Coupled CH₃ and CD₃ tops in 2-fluoropropane

In 2-fluoropropane (SMILES CC(C)F), top 1 is a CH₃ on C and top 2 a CD₃ on C. Let φᵢ be top i's angle from the potential's minimum, right-handed about the bond that points out to it. With pᵢ = −i∂/∂φᵢ, yᵢ = 1 − cos 3φᵢ and sᵢ = sin 3φᵢ, the model on the torus is, in cm⁻¹,

H = 5.5p₁² + 2.91p₂² − 0.3p₁p₂ + 591y₁ + 591y₂ + 82y₁y₂ − 89s₁s₂.

The potential was fitted to MP2/def2-TZVP energies of relaxed structures (rms error 6 cm⁻¹), and the kinetic terms come from the moments of inertia; the rounded numbers define H. Each pᵢ is conserved modulo 3. Let E(σ₁,σ₂) be the lowest level with pᵢ ≡ σᵢ, and bound E(0,0), E(1,0), E(0,1), E(1,1) and E(1,−1) well enough to order them. All claims are about this model, not about experiment.

Bounds, including derived ones and the separated tops' levels, are rounded outwards (lower ones down, upper ones up), unless marked ≈. The percentage comes from the printed numbers.

First separate the tops, using −0.3p₁p₂ ≥ −0.15(p₁² + p₂²), 82y₁y₂ ≥ 0 and −89s₁s₂ ≥ −44.5(s₁² + s₂²). Then H ≥ h₁ + h₂, with h₁ = 5.35p₁² + 591y₁ − 44.5s₁² and h₂ = 2.76p₂² + 591y₂ − 44.5s₂². Plane waves with a bounded tail give their two lowest levels from below: h₁ has 108.307 and 321.156 for σ = 0, and 108.307 and 321.155 for σ = ±1; h₂ has 78.152 and 232.657 for σ = 0, and 78.152 and 232.657 for σ = ±1. The sum of the two tops' lowest levels bounds a sector's lowest level. The smaller sum with one top excited, β, bounds its next level.

In every sector the separable bound is 186.459, and β = 340.964.

Against the upper bound E(0,0) ≤ 204.449642 found below, this is 18.0 too low (8.8% of E(0,0), in 300 ms), whereas the product state closest to the last Ritz vector below gives E(0,0) ≤ 204.69, 0.24 higher. Switching on one coupling at a time (uncertified), −0.3p₁p₂ moves the level by −0.034 and leaves a slack of 3.8; 82y₁y₂ moves the level by 0.62 and leaves a slack of 0.62; −89s₁s₂ moves the level by −0.46 and leaves a slack of 14.

In waves with pᵢ = σᵢ + 3kᵢ, the diagonal is the kinetic energy plus 1264, and the elements for a step in (p₁, p₂) are −336.5 for ±(3, 0), −336.5 for ±(0, 3), 42.75 for ±(3, 3) and −1.75 for ±(3, −3). Keep |kᵢ| ≤ M. The Ritz vector's mean and variance, evaluated exactly, go into Temple's inequality with β. In the table it first beats the separable bound at M = 4, where it is 204.851 − 430.82/(340.964 − 204.851) ≈ 201.69 for E(0,0). Differences between sectors are taken before the levels' bounds are rounded.

M | E(0,0) | E(1,0) − E(0,0) | E(0,1) − E(0,0) | E(1,1) − E(1,−1) | time
1 | no bound | no bound | no bound | no bound | 8 ms
2 | [36, 239] | [−211, 204] | [−206, 204] | [−219, 220] | 20 ms
3 | [180, 210] | [−31, 29] | [−30, 29] | [−33, 33] | 30 ms
4 | [201.6, 204.9] | [−3.5, 3.2] | [−3.7, 3.3] | [−4.2, 4.2] | 50 ms
5 | [204.24, 204.48] | [−0.24, 0.23] | [−0.31, 0.24] | [−0.33, 0.33] | 70 ms
6 | [204.440, 204.451] | [−0.011, 0.011] | [−0.016, 0.011] | [−0.017, 0.017] | 100 ms
7 | [204.44936, 204.44967] | [−0.00030, 0.00031] | [−0.00052, 0.00032] | [−0.0006, 0.0006] | 200 ms
8 | [204.449636, 204.449643] | [0.1×10⁻⁵, 1.4×10⁻⁵] | [−1.2×10⁻⁵, 0.7×10⁻⁵] | [−1.2×10⁻⁵, 1.2×10⁻⁵] | 300 ms
9 | [204.449641, 204.449642] | [7.36×10⁻⁶, 7.52×10⁻⁶] | [−1.7×10⁻⁷, 0.9×10⁻⁷] | [−1.8×10⁻⁷, 1.8×10⁻⁷] | 300 ms
10 | [204.449641, 204.449642] | [7.4438×10⁻⁶, 7.4453×10⁻⁶] | [2.2×10⁻⁹, 4.8×10⁻⁹] | [−1.8×10⁻⁹, 1.8×10⁻⁹] | 300 ms
11 | [204.449641, 204.449642] | [7.4445×10⁻⁶, 7.4446×10⁻⁶] | [3.978×10⁻⁹, 3.997×10⁻⁹] | [−1.4×10⁻¹¹, 1.4×10⁻¹¹] | 500 ms
12 | [204.449641, 204.449642] | [7.4445×10⁻⁶, 7.4446×10⁻⁶] | [3.9913×10⁻⁹, 3.9915×10⁻⁹] | [−8×10⁻¹⁴, 7×10⁻¹⁴] | 600 ms
13 | [204.449641, 204.449642] | [7.4445×10⁻⁶, 7.4446×10⁻⁶] | [3.9914×10⁻⁹, 3.9915×10⁻⁹] | [−6.2×10⁻¹⁶, −0.5×10⁻¹⁶] | 800 ms

The sign of E(1,0) − E(0,0) is fixed at M = 8, the sign of E(0,1) − E(0,0) is fixed at M = 10 and the sign of E(1,1) − E(1,−1) is fixed at M = 13. The last row's bounds also put E(1,0) − E(0,1) in [7.4405×10⁻⁶, 7.4406×10⁻⁶] and E(1,1) − E(1,0) in [3.9914×10⁻⁹, 3.9915×10⁻⁹], so the order in 2-fluoropropane is E(0,0) < E(0,1) < E(1,0) < E(1,1) < E(1,−1). The splitting E(1,0) − E(0,0) is 223.18 to 223.19 kHz. For independent tops the splittings would add; here the mean of E(1,±1) departs from that by an amount in [0.1×10⁻¹⁶, 7.4×10⁻¹⁶]. Alone, and uncertified, −0.3p₁p₂ would make E(1,1) − E(1,−1) equal to −5.1×10⁻¹⁶, and −89s₁s₂ to 1.5×10⁻¹⁷.

Gaps and ratios use the printed bounds unless stated. Intermediate decimals and uncertified values are each rounded from full precision. The conclusions use the row M = 13.